Bounds from closed walks for the mass-imbalanced Hubbard model on the sodalite net at n = 1

Spin-½ electrons move on an infinite three-dimensional lattice with sites A, B, C, D, E and F in each cell. Each cell's bonds, with the far end's cell offset in brackets, are A–B, A–C, B–D, C–E, D–F, E–F, A–E(1,0,0), B–F(1,0,0), C–B(0,1,0), E–D(0,1,0), D–A(0,0,1), F–C(0,0,1). Each site has four bonds.

  H = Σ_bonds [−t↑ T↑_ij − t↓ T↓_ij] + Σ_sites U d_i,

with T↑_ij = c†_i↑ c_j↑ + h.c., T↓_ij = c†_i↓ c_j↓ + h.c., n_i = n_i↑ + n_i↓ and d_i = n_i↑ n_i↓. Here t↑ = 1, t↓ = 0.4 and U = 6. There is n = 1 electron per site, with any magnetization, and e is the ground-state energy per site. What do closed walks prove about e and ⟨d⟩?

Bounds are rounded outwards (lower ones down, upper ones up). Gaps come from the printed bounds, as does the percentage after “at least”, which is rounded down.

The Langer–Mattis bound. The lattice is bipartite, so averaging over particle–hole conjugation makes every ⟨n_iσ⟩ = ½. Then b_iσ = (2n_i,−σ − 1)c_iσ has {b, b†} = 1 and ⟨{c, b†}⟩ = 0, so c and b obey Pauli's principle as two orbitals would. Since d = (c†b + b†c)/4 + n_σ/2, H is quadratic in them apart from U/4 per site, and a level ε of the spin-up hopping matrix gives the block [[ε, 15/14], [15/14, 0]] for spin up and 0.4 times that for spin down, with U shared in the ratio of the hoppings. Filling the negative levels gives
  e ≥ 1.5 − avg √(0.49ε² + 2.25),
where avg is the mean over that matrix's spectrum. The Fermi sea of the mean hopping in a staggered magnetic field ±Δ has ⟨d_i⟩ = ¼ − m_i², m_i being its staggered shift of ⟨n_i↑⟩. With |U|m² ≥ 2Δm − Δ²/|U|,
  e ≤ 1.5 + Δ²/6 − avg √(0.49ε² + Δ²).

At wave vector k the levels solve ε⁶ − 12ε⁴ + (4 cos k₁ + 4 cos k₂ + 4 cos k₃ + 4 cos(k₁ + k₂ + k₃))ε³ + (24 − 8 cos(k₁ + k₂) − 8 cos(k₁ + k₃) − 8 cos(k₂ + k₃))ε² − 8 + 2 cos 2k₁ + 8 cos(k₁ + k₂) + 8 cos(k₁ + k₃) − 4 cos(k₁ − k₃) − 4 cos(k₁ − k₂) + 2 cos 2k₂ + 8 cos(k₂ + k₃) − 4 cos(k₂ − k₃) + 2 cos 2k₃ − 4 cos(2k₁ + k₂ + k₃) − 4 cos(k₁ + 2k₂ + k₃) − 4 cos(k₁ + k₂ + 2k₃) + 2 cos(2k₁ + 2k₂ + 2k₃) = 0. Let w count the walks of j steps to each site. Then Σw², averaged over the start, is M_2j = avg ε^2j.
  From A (and likewise B, C, D, E and F), by j:
    1: 1 on D(0,0,−1), B, C, E(1,0,0). Σw² = 4.
    2: 4 on A; 2 on F(0,0,−1), F(1,0,0); 1 on E(0,−1,−1), C(0,−1,0), B(0,0,−1), D, E, B(0,1,0), C(1,0,0), D(1,1,0). Σw² = 32.
    3: 8 on 4 sites; 2 on 12 sites; 1 on 8 sites. Σw² = 312.
    4: 32 on A; 20 on F(0,0,−1), F(1,0,0); 13 on 8 sites; 4 on A(−1,0,−1), A(1,0,1); 3 on 16 sites; 2 on 8 sites; 1 on 8 sites. Σw² = 3392.
    5: 78 on 4 sites; 32 on 4 sites; 30 on 8 sites; 20 on 8 sites; 6 on 4 sites; 5 on 8 sites; 4 on 16 sites; 3 on 16 sites; 1 on 8 sites. Σw² = 39584.
    6: 312 on A; 216 on F(0,0,−1), F(1,0,0); 160 on 8 sites; 68 on A(−1,0,−1), A(1,0,1); 60 on 16 sites; 44 on 4 sites; 40 on 4 sites; 28 on 8 sites; 16 on 4 sites; 8 on 18 sites; 6 on 12 sites; 4 on 32 sites; 1 on 8 sites. Σw² = 485848.
So M_2 = 4, M_4 = 32, M_6 = 312, M_8 = 3392, M_10 = 39584 and M_12 = 485848.

In x = ε², the square root has negative even derivatives and positive odd ones. So Gauss's quadrature overestimates its mean, and Radau's, with an extra node at x = 0, underestimates it.
  One Gauss node, at M_2: e ≥ 1.5 − √(0.49 × 4 + 2.25) ≥ −0.5519.
  One Radau node, at M_4/M_2 = 8 with weight M_2²/M_4 = 0.5, and Δ = 2.7: 1.5 + 1.215 − (0.5) × 2.7 − (0.5)√(0.49 × 8 + 7.29) gives e ≤ −0.3090.
More nodes are zeros of the orthogonal polynomials P_(j+1) = εP_j − a_j P_(j−1), with a_j = 4, 4, 3.5, 4.5, 76/21, 3685/798. Each sum is of weight × square root, and its bound is certified from unrounded values.
  Gauss, to M_6: 2x² − 23x + 28 = 0 at 1.38394 and 10.11606; 0.70041 × 1.71118 + 0.29959 × 2.68456 ≈ 2.00279, so e ≥ −0.5028.
  Radau, to M_8, Δ = 2.7: x² − 16x + 50 = 0 at 4.25834 and 11.74166; 0.36000 × 2.70000 + 0.46967 × 3.06212 + 0.17033 × 3.61157 ≈ 3.02534, so e ≤ −0.3103.
  Gauss, to M_10: 21x³ − 412x² + 1924x − 1064 = 0 at 0.637113, 6.242422 and 12.739513; 0.524748 × 1.600683 + 0.367673 × 2.304080 + 0.107579 × 2.914166 ≈ 2.000606, so e ≥ −0.5007.
  Radau, to M_12, Δ = 2.7: 266x³ − 6447x² + 44024x − 74894 = 0 at 2.55882, 8.10943 and 13.56859; 0.29522 × 2.70000 + 0.37371 × 2.92298 + 0.26533 × 3.35613 + 0.06574 × 3.73344 ≈ 3.02536, so e ≤ −0.3103.
Walks of 16, 24 or 32 steps give −0.5005 ≤ e ≤ −0.3103, in <0.1 s. By Radau's rule the lower formula is at most −0.5004.

Anderson's bound instead spreads one cell of H − μN over equivalent terms of an operator h on the sites A000 B000 C100 E100 F100 D110, numbered from 1, and takes its lowest level over all particle numbers. Sites are named by position, so B100 is site B of cell (1,0,0). The best weights, at μ = 2.94, round to
  h = −0.7(T↓_12 + T↓_25)/2 − 2.46(T↓_14 + T↓_45)/2 − 1.64(T↓_34 + T↓_46)/2 − 0.95(T↑_12 + T↑_25)/2 − 6.06(T↑_14 + T↑_45)/2 − 4.99(T↑_34 + T↑_46)/2 + 5.71(d_1 + d_5)/2 + 1.32 d_2 + 1.13(d_3 + d_6)/2 + 27.84 d_4 − 2.74(n_1 + n_5)/2 − 0.59 n_2 − 0.45(n_3 + n_6)/2 − 13.86 n_4.
With 0, 1, 2, … electrons the lowest levels are about 0.00, −15.92, −18.38, −19.47, −20.24, −20.64, −20.784, −20.52, −20.00, −19.10, −17.89, −15.32, 0.72. The proved minimum gives e ≥ [−20.7843 + 2.94 × 6]/6 ≥ −0.5241. A separate certificate, not shown, has less rounded coefficients, and its own minimum over all particle numbers gives −0.5240.
Below, U varies, and the best bounds' gap is relative to |upper bound|. Where it is lower, the upper bound is from a state with the down spins frozen on one sublattice.
U | Langer–Mattis | cluster | upper bound | gap
1.5 | −0.8934 | −1.0744 | −0.8014 | 11%
3 | −0.7179 | −0.8347 | −0.5472 | 31%
6 | −0.5005 | −0.5240 | −0.3103 | 61%
12 | −0.2981 | −0.2626 | −0.1610 | 63%
24 | −0.1592 | −0.1227 | −0.0822 | 49%
The cluster is better at U = 12 and 24. At large U the two formulas tend to −3.92/|U| and −1.96/|U|.

At U = 6, a Hartree–Fock state in a doubled cell (local spins up to 0.45, hardly any net spin, densities that differ by up to 0.11 on equivalent sites) improves the upper bound to −0.3397, so at least 15% of the gap between the two 32-step bounds lies on the upper side. Thus −0.5005 ≤ e ≤ −0.3397. The lower bound comes from walks of 32 steps, by a separate certificate that is not shown. Since e is concave in U with slope ⟨d⟩, the chord to U = 12 gives ⟨d⟩ ≥ (−0.2626 + 0.3397)/6 ≥ 0.012, and that to U = 1.5 gives ⟨d⟩ ≤ (−0.3397 + 0.8934)/4.5 ≤ 0.124. Uncertified, the lower formula's slope is 0.053, and the best trial state has 0.047.